Band bottom of a hexagonal array of dots and antidots with plane group p31m

A particle in the infinite continuum has H = −∇²/(4π²) + V. The cell is spanned by two unit vectors 120° apart. With centres in fractional coordinates, V = 25 in discs of radius 0.14 centred at (0, 1/3), (1/3, 0) and (2/3, 2/3); V = −25 in discs of radius 0.07 centred at (1/3, 2/3) and (2/3, 1/3); and V = 0 elsewhere. Bound its least energy E₀.

Bounds are rounded outwards (lower ones down, upper ones up), and each term in a sum's upper bound is rounded up. Percentage widths come from the printed numbers.

The discs fill f = 3×π×0.14²/(√3/2) ≈ 0.213303 and 2×π×0.07²/(√3/2) ≈ 0.03555 of the cell. So ⟨V⟩ ≈ 4.4438, its variance is σ² ≈ 135.786, and −25 ≤ E₀ ≤ 4.45. Wave vectors are listed in the reciprocal basis, so exp(2πi G·r) is periodic for integers G = (h, j), and |G|² = (4/3)[h² + hj + j²]. The ground state is periodic, and every wave but the constant has kinetic energy t = |G|² ≥ 4/3. Temple's bound fails, since 4/3 − 25 doesn't exceed ⟨V⟩. Capping all those t at 4/3 lowers H to 4/3 + V minus 4/3 times the projector on the constant. So E is a lower bound if 4/3 + V − E is positive, with harmonic mean at least 4/3. At E = −23.72 that mean is 1/(0.213303/(4/3 + 48.72) + 0.03555/(4/3 − 1.28) + 0.751147/(4/3 + 23.72)) ≈ 1.427.

The Fourier coefficients are V(G) = Σ V f F S, where F = 2J₁(x)/x at x = 2π|G| × radius, and S is the mean of exp(−2πi G·r) over the centres. Let w sum |V(G)|² over a set of equivalent G, so that by Parseval the w total σ². Off the constant, H ≥ t − 25, so by the Schur complement any E below −71/3 with Σ w/(t − 25 − E) ≤ ⟨V⟩ − E is a lower bound. Try E = −24.67, with F and w calculated from unrounded values:

G | count | t | x | F | S | w | w/(t − 0.33) ≤
(1, 0) | 6 | 4/3 | 1.02, 0.51 | 0.876, 0.968 | 0, −0.5 | 1.110 | 1.107
(1, 1) | 6 | 4 | 1.76, 0.88 | 0.660, 0.906 | −0.5 − 0.866i, 1 | 95.202 | 25.941
(2, 0) | 6 | 16/3 | 2.03, 1.02 | 0.566, 0.876 | 0, −0.5 | 0.9102 | 0.182
(2, 1) | 12 | 28/3 | 2.69, 1.34 | 0.332, 0.791 | 0, −0.5 | 1.481 | 0.165
(3, 0) | 6 | 12 | 3.05, 1.52 | 0.211, 0.737 | 1, 1 | 1.324 | 0.114
(2, 2) | 6 | 16 | 3.52, 1.76 | 0.074, 0.660 | −0.5 + 0.866i, 1 | 4.3718 | 0.279
(3, 1) | 12 | 52/3 | 3.66, 1.83 | 0.038, 0.636 | 0, −0.5 | 0.9570 | 0.057
(4, 0) | 6 | 64/3 | 4.06, 2.03 | −0.044, 0.566 | 0, −0.5 | 0.3790 | 0.019

The remaining 30.05, or 22% of σ², has t ≥ 76/3 and adds at most 1.202. The total, 29.066, is under ⟨V⟩ − E ≥ 29.113, so E₀ ≥ −24.67, which is worse than −23.72.

Now keep all waves below t = Λ, and write [g] for a function's matrix in them. Schur's bound subtracts ([V²] − [V]²)/(Λ − 25 − E) from [V]. Capping the kinetic energy at Λ replaces [V] by [1/(Λ + V − E)]⁻¹ − Λ + E, since a positive g is at least [1/g]⁻¹. Either way, E is a lower bound if t plus that matrix has no eigenvalue below E.

waves | Λ | Ritz (upper) | Schur | capped | width/(⟨V⟩ − E₀) | time
1 | 4/3 | 4.45 | −27.87 | −23.72 | 172% | 3 ms
7 | 4 | −0.60 | −26.28 | −21.44 | 128% | 5 ms
19 | 28/3 | −4.41 | −23.50 | −17.90 | 83% | 6 ms
73 | 28 | −10.39 | −16.35 | −13.33 | 18% | 17 ms
199 | 76 | −11.80 | −12.31 | −12.22 | 2.6% | 0.1 s
595 | 676/3 | −11.890 | −11.977 | −11.971 | 0.50% | 1.9 s

So −11.971 ≤ E₀ ≤ −11.890. The table's percentages take ⟨V⟩ − E₀ as 16.3338. From 73 waves on, the width falls about as Λ^−1.7. The Ritz state has kinetic energy 7.8, and 0.0096% and 79% of its weight in the two sets of discs, which fill 21% and 3.6%.

Second-order perturbation theory has Σw/t ≈ 0.8325 + 23.8005 + 0.1707 + 0.1587 + 0.1103 + 0.2732 + 0.0552 + 0.0178, plus at most 1.187. Its energy, in [−22.17, −20.97], is provably too low.

At other strengths:

V scaled by | ⟨V⟩ | capped, one wave | E₀ from 199 waves
−1 | −4.44 | −23.97 | [−20.173, −20.074]
0.25 | 1.11 | −4.98 | [−0.319, −0.297]
1 | 4.44 | −23.72 | [−12.22, −11.80]
4 | 17.78 | −98.72 | [−82.1, −79.3]